Ising model on the 1/5-depleted square lattice, with J₁, J₁′, J₂, W₁, W₂ and h

The infinite 1/5-depleted square lattice consists of the integer points (x, y) with x + 2y not divisible by 5, with metric R² = x² + y². Each site has a spin σ = ±1, and H = Σ J σᵢσⱼ + Σ W σᵢσⱼσₖ − Σ h σᵢ, counting each pair once, with couplings labelled by symmetry class. W₁ acts on every image of the right triangle (1,0), (0,1), (1,1) (1 per site). W₂ acts on every image of the right triangle (1,0), (2,0), (1,1) (1 per site).

class | R² | example | pairs per site
1 | 1 | (1,0) to (2,0) | 1
1′ | 1 | (0,1) to (1,1) | 1/2
2 | 2 | (1,0) to (0,1), ends share no class-1 neighbours | 1

Bound the ground-state energy per site, E₀, for (J₁, J₁′, J₂, W₁, W₂, h) = (−6, −1, 3, 1, −1, 3), (4, 3, 1, 1, 1, 2) and (12, 12, 9, 4, −4, 12).

With spatial averages M = ⟨σ⟩, C = ⟨σᵢσⱼ⟩ and T = ⟨σᵢσⱼσₖ⟩, the energy per site is E = J₁C₁ + (1/2)J₁′C₁′ + J₂C₂ + W₁T₁ + W₂T₂ − hM. An inequality that holds in every state of a small cluster can be averaged over all the cluster's symmetry images. That makes it a linear constraint on these moments in any configuration, periodic or not. Below, a, b, c, … are the values on a cluster's sites, in order, and brackets give the classes of their pairs. Each step adds a constraint that the last optimum violates, and minimizes E again. The steps were picked from a wider search, with the final certificate known.

For (−6, −1, 3, 1, −1, 3), E = −3M − 6C₁ − (1/2)C₁′ + 3C₂ + T₁ − T₂. Term by term, E ≥ −29/2 at the moments (M, C₁, C₁′, C₂, T₁, T₂) = (1, 1, 1, −1, −1, 1).
On the pair a (1,0), b (0,1) [in class 2], L₁ = ⟨(1−a)(1−b)⟩ = 1 − 2M + C₂ ≥ 0. It was −2 at the last optimum; now linear programming gives E ≥ −23/2 at (0, 1, 1, −1, −1, 1).
On the right triangle a (1,0), b (0,1), c (1,1) [ac in class 1; bc in 1′; ab in 2], ⟨(a+b−c)²⟩ = 3 − 2C₁ − 2C₁′ + 2C₂ ≥ 1, as the sum is odd, so L₂ = 1 − C₁ − C₁′ + C₂ ≥ 0. It was −2; now E ≥ −21/2 at (0, 1, −1, −1, −1, 1).
On (1,0), (0,1), (1,1) [ac in 1; bc in 1′; ab in 2; abc in T₁], L₃ = ⟨(1+a)(1−b)(1−c)⟩ = 1 − M − C₁ + C₁′ − C₂ + T₁ ≥ 0. It was −1; now E ≥ −19/2 at (0, 1, −1, −1, 0, 1).
On (1,0), (2,0), (1,1) [ab in class 1; abc in T₂], ⟨(1−a)(1+b)(1+c) + (1+a)(1−b)(1+c)⟩ = 2 + 2M − 2C₁ − 2T₂, so L₄ = 1 + M − C₁ − T₂ ≥ 0. It was −1; now E ≥ −17/2 at (0, 1, −1, −1, 0, 0).
The certificate is E + 17/2 = (3/2)L₁ + (3/2)L₂ + L₃ + L₄ + (5/2)(1 − C₁) + (1 + C₂), in which no term is negative. From above, a search of periodic cells suggests σ = −1 only where 3x + y ≡ 1, 2, 8, 9 mod 10 (8-site cell). Per cell 0 of 8, 4 of 4 and 8 of 8 pairs are antiparallel, which matches the optimum, so E₀ = −17/2.
Relative to the ordering energy (a uniformly random configuration’s energy minus this one’s), 17/2, the gap went 71%, 35%, 24%, 12%, 0, and dropping one constraint reopens it to 35% (L₁), 24% (L₂), 12% (L₃) or 12% (L₄). For general couplings the multipliers are (h − W₁ − W₂)/2 on L₁, (2W₁ − J₁′)/2 on L₂, W₁ on L₃, −W₂ on L₄, (J₁′ + 2W₂ − 2J₁ − 4W₁)/2 on (1 − C₁) and (J₁′ + 2J₂ + W₁ + W₂ − h)/2 on (1 + C₂). Varying h alone, the proof holds for 0 ≤ h ≤ 5. Above 5 the structure is beaten by σ = +1 everywhere, with moments (1, 1, 1, 1, 1, 1).

For (4, 3, 1, 1, 1, 2), E = −2M + 4C₁ + (3/2)C₁′ + C₂ + T₁ + T₂. With L₁ to L₄, E ≥ −17/2 at (1/3, −1, −1, −1/3, −1, −1).
On (1,0), (2,0) [in class 1], L₅ = ⟨(1−a)(1−b)⟩ = 1 − 2M + C₁ ≥ 0. It was −2/3, but (0, −1, −1, −1, −1, −1) still reaches −17/2.
On the sites of L₂, (a+b+c)² ≥ 1 gives L₆ = 1 + C₁ + C₁′ + C₂ ≥ 0. It was −2; now E ≥ −25/4 at (0, −1, −1/2, 1/2, −1, −1).
On the sites of L₃, L₇ = ⟨(1−a)(1+b)(1−c)⟩ = 1 − M + C₁ − C₁′ − C₂ + T₁ ≥ 0. It was −1; now E ≥ −11/2 at (0, −1, −1, 1, 0, −1).
On (1,0), (2,0), (1,1) [ac in class 1; abc in T₂], ⟨(1−a)(1+b)(1−c) + (1+a)(1+b)(1+c)⟩ = 2 + 2M + 2C₁ + 2T₂, so L₈ = 1 + M + C₁ + T₂ ≥ 0. It was −1; now E ≥ −29/6 at (1/3, −1/3, −1/3, −1/3, −1, −1).
On the square a (1,0), b (2,0), c (1,1), d (2,1), add these lines, whose means follow the arrows:
  ab + ac + bd + cd → 4C₁
  2(abc + abd + acd + bcd) → 8T₂
Over 2⁴ states the least sum is −4, so L₉ = 1 + C₁ + 2T₂ ≥ 0. It was −4/3; now E ≥ −9/2 at (0, −1, −1, 1, 0, 0).
The certificate is E + 9/2 = (1/4)L₃ + (1/2)L₅ + 2L₆ + (3/4)L₇ + (1/2)L₉ + (1/2)(1 + C₁). Take σ = −1 only where x + y ≡ 0 mod 2 (8-site cell). Per cell 8 of 8, 4 of 4 and 0 of 8 pairs are antiparallel, which matches the optimum, so E₀ = −9/2.
Relative to the ordering energy, 9/2, the gap went 89%, 89%, 39%, 22%, 7.4%, 0, and dropping one constraint reopens it to 22% (L₅), 67% (L₆), 17% (L₇) or 7.4% (L₉). Dropping just L₃ costs nothing. The simpler choice of σ = −1 only where 2x − y ≡ 1, 4 mod 5 (4-site cell) has moments (0, −1, 1, −1, 0, 0), so the certificate's nonzero term is L₃ = 4, and it lies (1/4)·4 = 1 above the lower bound.

For (12, 12, 9, 4, −4, 12), E = −12M + 12C₁ + 6C₁′ + 9C₂ + 4T₁ − 4T₂. With L₁ to L₉, E ≥ −21 at (1/3, −1/3, −1/3, −1/3, −1, 1).
On the sites of L₈, ⟨(1−a)(1−b)(1−c) + (1+a)(1−b)(1+c)⟩ = 2 − 2M + 2C₁ − 2T₂, so L₁₀ = 1 − M + C₁ − T₂ ≥ 0. It was −2/3; now E ≥ −55/3 at (1/3, −1/3, −1/3, −1/3, −1, 1/3).
On a (0,−1), b (1,−1), c (−1,0), d (1,0), e (2,0), f (0,1), g (1,1), add:
  −(a + b + f) − 2e − 3g → −8M
  3dg + 2de + ab → 6C₁
  bd + fg → 2C₁′
  2(ac + be) + ad + df → 6C₂
  2bf − 2cg → 0, in a further class 4, with R² = 5
  2bde + abd + dfg → 4T₁
  −4deg → −4T₂
Over 2⁷ states the least sum is −10, so L₁₁ = 5 − 4M + 3C₁ + C₁′ + 3C₂ + 2T₁ − 2T₂ ≥ 0. It was −4/3; now E ≥ −16 at (1/4, −1/2, −1/2, 0, −3/4, 1/4).
The certificate is E + 16 = (1/4)L₃ + 2L₅ + (17/4)L₆ + (1/4)L₇ + (1/2)L₁₀ + (7/4)L₁₁. Take σ = −1 only at (1,−1), (−1,0), (3,0), (0,1), (2,2), (0,3), with periods (4,−2), (2,4) (16-site cell). Per cell 12 of 16, 6 of 8 and 8 of 16 pairs are antiparallel, which matches the optimum, so E₀ = −16.
Relative to the ordering energy, 16, the gap went 31%, 15%, 0, and dropping one constraint reopens it to 2.1% (L₃), 6.3% (L₅), 44% (L₆), 0.89% (L₇), 2.7% (L₁₀) or 15% (L₁₁). As C₂ = −(1/4)L₃ − (1/4)L₆ − (1/4)L₇ − (1/2)L₁₀ + (1/4)L₁₁, any configuration within ε of E₀ has −ε ≤ C₂ ≤ (1/7)ε.

The searches whose results were kept took 0.1 s, with candidate clusters and inequalities already listed.